Frustration among twelve commuting Pauli strings on six qubits

Each site has a spin ½ with Pauli matrices X, Y, Z, and a string is a product of these. Using the relations among its commuting terms, find the lowest eigenvalue E₀ of
  (a) H = 2X₁Z₂ − Z₅Z₆ − 2Z₂X₃Z₄ + Z₃X₄Z₅ − Z₃X₄Z₆ − Z₁Y₂X₄Z₅ − Z₁Y₂X₄Z₆ − 2X₁Z₂Z₅Z₆ + 2X₁Y₃Y₄Z₅ − 2X₁Y₃Y₄Z₆ − 2X₁X₃X₅Y₆ − 2Z₂Y₃Y₄Z₆
  (b) H = −2Z₁X₂ + 2Z₅X₆ + X₁Z₂Z₃ − 3X₂X₃Z₄ − Z₃Y₄X₆ − 3Z₄Y₅Z₆ + Z₄X₅Y₆ − 2Z₁Y₃X₄Z₅ − 3Z₁X₃Y₅Z₆ + 3Z₁X₃X₅Y₆ − 2X₂Y₃X₄X₆ + 3X₂X₃Y₅Z₆
  (c) H = −X₁Z₂ − Z₅Z₆ + Z₁X₂Z₃ + Y₁Y₂Z₃ − X₁X₃Z₄ − Z₂X₃Z₄ + Z₃X₄Z₅ − Z₃X₄Z₆ + Z₄X₅X₆ + Y₁X₂Y₃Z₄ − X₁X₃Y₅Y₆ − Z₃Y₄X₅Y₆

(a) Give each string the sign that H favours: g₁ = −X₁Z₂, g₂ = Z₅Z₆, g₃ = Z₂X₃Z₄, g₄ = −Z₃X₄Z₅, g₅ = Z₃X₄Z₆, g₆ = Z₁Y₂X₄Z₅, g₇ = Z₁Y₂X₄Z₆, g₈ = X₁Z₂Z₅Z₆, g₉ = −X₁Y₃Y₄Z₅, g₁₀ = X₁Y₃Y₄Z₆, g₁₁ = X₁X₃X₅Y₆, g₁₂ = Z₂Y₃Y₄Z₆. With the projectors uₖ = (1 − gₖ)/2,
  H = −19 + 4u₁ + 2u₂ + 4u₃ + 2u₄ + 2u₅ + 2u₆ + 2u₇ + 4u₈ + 4u₉ + 4u₁₀ + 4u₁₁ + 4u₁₂.

Where a product is −1, at least one factor is −1. Among the frustrated products are
  g₁g₂g₈ = (−X₁Z₂Z₅Z₆)(X₁Z₂Z₅Z₆) = −1, so u₁ + u₂ + u₈ ≥ 1
  g₁g₁₀g₁₂ = (−Z₂Y₃Y₄Z₆)(Z₂Y₃Y₄Z₆) = −1, so u₁ + u₁₀ + u₁₂ ≥ 1
  g₂g₄g₅ = (−Z₃X₄Z₆)(Z₃X₄Z₆) = −1, so u₂ + u₄ + u₅ ≥ 1
  g₈g₉g₁₂ = (−Z₂Y₃Y₄Z₆)(Z₂Y₃Y₄Z₆) = −1, so u₈ + u₉ + u₁₂ ≥ 1
  g₁g₃g₄g₉ = (−X₁X₃Z₄)(−Z₃X₄Z₅)(−X₁Y₃Y₄Z₅) = (X₁Y₃Y₄Z₅)(−X₁Y₃Y₄Z₅) = −1, so u₁ + u₃ + u₄ + u₉ ≥ 1
  g₁g₃g₅g₁₀ = (−X₁X₃Z₄)(Z₃X₄Z₆)(X₁Y₃Y₄Z₆) = (−X₁Y₃Y₄Z₆)(X₁Y₃Y₄Z₆) = −1, so u₁ + u₃ + u₅ + u₁₀ ≥ 1
  g₁g₆g₇g₈ = (Y₁X₂X₄Z₅)(Z₁Y₂X₄Z₆)(X₁Z₂Z₅Z₆) = (−X₁Z₂Z₅Z₆)(X₁Z₂Z₅Z₆) = −1, so u₁ + u₆ + u₇ + u₈ ≥ 1
  g₃g₄g₈g₁₀ = (−Z₂Y₃Y₄Z₅)(X₁Z₂Z₅Z₆)(X₁Y₃Y₄Z₆) = (−X₁Y₃Y₄Z₆)(X₁Y₃Y₄Z₆) = −1, so u₃ + u₄ + u₈ + u₁₀ ≥ 1
  g₆g₇g₉g₁₀ = (Z₅Z₆)(−X₁Y₃Y₄Z₅)(X₁Y₃Y₄Z₆) = (−X₁Y₃Y₄Z₆)(X₁Y₃Y₄Z₆) = −1, so u₆ + u₇ + u₉ + u₁₀ ≥ 1
With weights 2/3, 5/3, 4/3, 7/3, 1/3, 2/3, 2/3, 1/3 and 4/3 they add up to 4u₁ + 2u₂ + (4/3)u₃ + 2u₄ + 2u₅ + 2u₆ + 2u₇ + 4u₈ + 4u₉ + 4u₁₀ + 4u₁₂ ≥ 28/3. No coefficient exceeds H's, so E₀ ≥ −19 + 28/3 = −29/3.

The strings g₁, g₂, g₃, g₄, g₆ and g₁₁ are independent, so some state has g₁ = g₂ = g₃ = g₆ = g₁₁ = 1, g₄ = −1. In it
  g₅ = −g₂g₄ = 1
  g₇ = g₂g₆ = 1
  g₈ = −g₁g₂ = −1
  g₉ = −g₁g₃g₄ = 1
  g₁₀ = g₁g₂g₃g₄ = −1
  g₁₂ = −g₂g₃g₄ = 1
It pays for g₄, g₈ and g₁₀, and has energy −19 + 2 + 4 + 4 = −9. Every level is −19 plus an even integer, which lifts the lower bound to −9. The bounds meet, so E₀ = −9.

(b) Let g₁ = Z₁X₂, g₂ = −Z₅X₆, g₃ = −X₁Z₂Z₃, g₄ = X₂X₃Z₄, g₅ = Z₃Y₄X₆, g₆ = Z₄Y₅Z₆, g₇ = −Z₄X₅Y₆, g₈ = Z₁Y₃X₄Z₅, g₉ = Z₁X₃Y₅Z₆, g₁₀ = −Z₁X₃X₅Y₆, g₁₁ = X₂Y₃X₄X₆, g₁₂ = −X₂X₃Y₅Z₆. Then
  H = −26 + 4u₁ + 4u₂ + 2u₃ + 6u₄ + 2u₅ + 6u₆ + 2u₇ + 4u₈ + 6u₉ + 6u₁₀ + 4u₁₁ + 6u₁₂.

Among the frustrated products are
  g₁g₉g₁₂ = (X₂X₃Y₅Z₆)(−X₂X₃Y₅Z₆) = −1, so u₁ + u₉ + u₁₂ ≥ 1
  g₂g₆g₇ = (Z₄X₅Y₆)(−Z₄X₅Y₆) = −1, so u₂ + u₆ + u₇ ≥ 1
  g₂g₉g₁₀ = (Z₁X₃X₅Y₆)(−Z₁X₃X₅Y₆) = −1, so u₂ + u₉ + u₁₀ ≥ 1
  g₄g₅g₁₁ = (−X₂Y₃X₄X₆)(X₂Y₃X₄X₆) = −1, so u₄ + u₅ + u₁₁ ≥ 1
  g₄g₆g₁₂ = (X₂X₃Y₅Z₆)(−X₂X₃Y₅Z₆) = −1, so u₄ + u₆ + u₁₂ ≥ 1
With weights 2, 2, 2, 2 and 4 they add up to 2u₁ + 4u₂ + 6u₄ + 2u₅ + 6u₆ + 2u₇ + 4u₉ + 2u₁₀ + 2u₁₁ + 6u₁₂ ≥ 12, so E₀ ≥ −26 + 12 = −14.

The strings g₁, g₂, g₃, g₄, g₅ and g₆ are independent, so some state has g₁ = g₃ = g₄ = g₆ = 1, g₂ = g₅ = −1. In it
  g₇ = −g₂g₆ = 1
  g₈ = g₁g₂g₄g₅ = 1
  g₉ = g₁g₄g₆ = 1
  g₁₀ = −g₁g₂g₄g₆ = 1
  g₁₁ = −g₄g₅ = 1
  g₁₂ = −g₄g₆ = −1
It pays for g₂, g₅ and g₁₂, and has energy −26 + 4 + 2 + 6 = −14. The bounds meet, so E₀ = −14.

(c) Let g₁ = X₁Z₂, g₂ = Z₅Z₆, g₃ = −Z₁X₂Z₃, g₄ = −Y₁Y₂Z₃, g₅ = X₁X₃Z₄, g₆ = Z₂X₃Z₄, g₇ = −Z₃X₄Z₅, g₈ = Z₃X₄Z₆, g₉ = −Z₄X₅X₆, g₁₀ = −Y₁X₂Y₃Z₄, g₁₁ = X₁X₃Y₅Y₆, g₁₂ = Z₃Y₄X₅Y₆. Then
  H = −12 + 2u₁ + 2u₂ + 2u₃ + 2u₄ + 2u₅ + 2u₆ + 2u₇ + 2u₈ + 2u₉ + 2u₁₀ + 2u₁₁ + 2u₁₂.

Among the frustrated products are
  g₂g₇g₈ = (−Z₃X₄Z₆)(Z₃X₄Z₆) = −1, so u₂ + u₇ + u₈ ≥ 1
  g₃g₅g₁₀ = (Y₁X₂Y₃Z₄)(−Y₁X₂Y₃Z₄) = −1, so u₃ + u₅ + u₁₀ ≥ 1
With weights 2 and 2 they add up to 2u₂ + 2u₃ + 2u₅ + 2u₇ + 2u₈ + 2u₁₀ ≥ 4, so E₀ ≥ −12 + 4 = −8.

The strings g₁, g₂, g₃, g₅, g₇ and g₉ are independent, so some state has g₁ = g₂ = g₃ = g₅ = g₇ = g₉ = 1. In it
  g₄ = g₁g₃ = 1
  g₆ = g₁g₅ = 1
  g₈ = −g₂g₇ = −1
  g₁₀ = −g₃g₅ = −1
  g₁₁ = g₂g₅g₉ = 1
  g₁₂ = g₂g₇g₉ = 1
It pays for g₈ and g₁₀, and has energy −12 + 2 + 2 = −8. The bounds meet, so E₀ = −8.